Five charged spinless bosons on a sphere around a monopole

Five charged spinless bosons move on a continuous sphere of radius R = 1 bohr, pierced evenly by two flux quanta (all Landau levels, no Zeeman term). In units of R and ħ²/mR², and with kinetic momenta π, H = Σ½πᵢ² + ΣV over ten pairs, with V = 1/r along the chord r. E is the lowest level with L = 3.

Bounds are rounded outwards (lower ones down, upper ones up); a tiny safety margin can shift even round values. Gaps come from the printed numbers.

Shells l = 1, 2, 3, 4, … have energies 0.5, 2.5, 5.5, 9.5, … This symmetry first occurs in the configuration (1)⁵, and has 1, 2, 5, 3, 4, 8, 4, … multiplets at kinetic energies 2.5, 4.5, 6.5, 7.5, 8.5, 9.5, 10.5, … So r ≤ 2 gives E ≥ 2.5 + 10 × 0.5 = 7.5.

In Legendre polynomials 1/r = ΣPₖ and r = 4/3 − (4/5)P₁ − (4/21)P₂ − (4/45)P₃ − … By exchange symmetry and angular momentum J, that state and the first of some other symmetries have these numbers of pairs.
pair | J | ⟨1/r⟩ = ⟨P₀⟩ + ⟨P₁⟩ + … | ⟨r⟩ | L = 3 | L = 1 | L = 5 | L = 0
(1)², symmetric | 0 | 1 − 1/2 + 1/10 = 3/5 | 12/7 | 3 | 14/3 | 0 | 7/3
(1)², symmetric | 2 | 1 + 1/4 + 1/100 = 63/50 | 198/175 | 7 | 16/3 | 10 | 11/3
(1)(2), symmetric | 1 | 1 − 1/5 − 1/5 + 3/35 = 24/35 | 32/21 | 0 | 0 | 0 | 14/5
(1)(2), symmetric | 3 | 1 + 7/15 + 3/35 + 1/245 = 1144/735 | 416/441 | 0 | 0 | 0 | 6/5
For L = 3, first order is 2.5 + 1 × (1.8000 + 8.8200), so E ≤ 13.121. Bazley's V ≥ Π(ΠV⁻¹Π)⁻¹Π, with Π projecting on this configuration, puts 1/⟨r⟩ for ⟨1/r⟩, giving 2.5 + 1 × (1.7500 + 6.1869) ≈ 10.437, but the untouched levels start at 4.5, so only that much is proved.

Projecting V + c on all products under a kinetic cut leaves the others above cut − 10c. For example 1/(V + 1) ≈ 0.549 − 0.176P₁ − 0.0933P₂ − 0.0573P₃ − … Against Rayleigh–Ritz there, relative to the Coulomb shift 9.32:
cut | multiplets | c | lower | upper | gap | time
6.5 | 3 | 0 | 6.500 | 12.316 | 62% | 10 ms
8.5 | 11 | 0 | 8.500 | 12.037 | 38% | 40 ms
11.5 | 27 | 0 | 11.271 | 11.938 | 7.2% | 0.11 s
14.5 | 70 | 0.2 | 11.398 | 11.871 | 5.1% | 0.26 s
18.5 | 153 | 0.6 | 11.483 | 11.838 | 3.8% | 0.74 s
22.5 | 309 | 1 | 11.537 | 11.819 | 3.0% | 3.0 s
At the last cut c = 0 would give 11.482. Altogether 11.537 ≤ E ≤ 11.819. In the trial state's main configurations, the projected (and trial) state has weight 0.779 (0.730) in (1)⁵, 0.175 (0.200) in (1)⁴(2), 0.029 (0.039) in (1)³(2)², 0.005 (0.008) in (1)⁴(3) and 0.004 (0.007) in (1)³(2)(3), and its pairs average P₁ ≈ −0.095 (−0.104), P₂ ≈ −0.023 (−0.033) and P₃ ≈ −0.005 (−0.008).

The same method encloses those other symmetries' lowest levels.
symmetry | first in | first order | lowest level | against E
L = 1 | (1)⁵ | 2.5 + 1 × (2.8000 + 6.7200) ≈ 12.020 | [11.03, 11.39] | 0.147 to 0.789 below
L = 5 | (1)⁵ | 2.5 + 1 × (12.6000) ≈ 15.100 | [12.45, 12.84] | 0.631 to 1.303 above
L = 0 | (1)⁴(2) | 4.5 + 1 × (1.4000 + 4.6200 + 1.9200 + 1.8678) ≈ 14.308 | [13.27, 13.77] | 1.451 to 2.233 above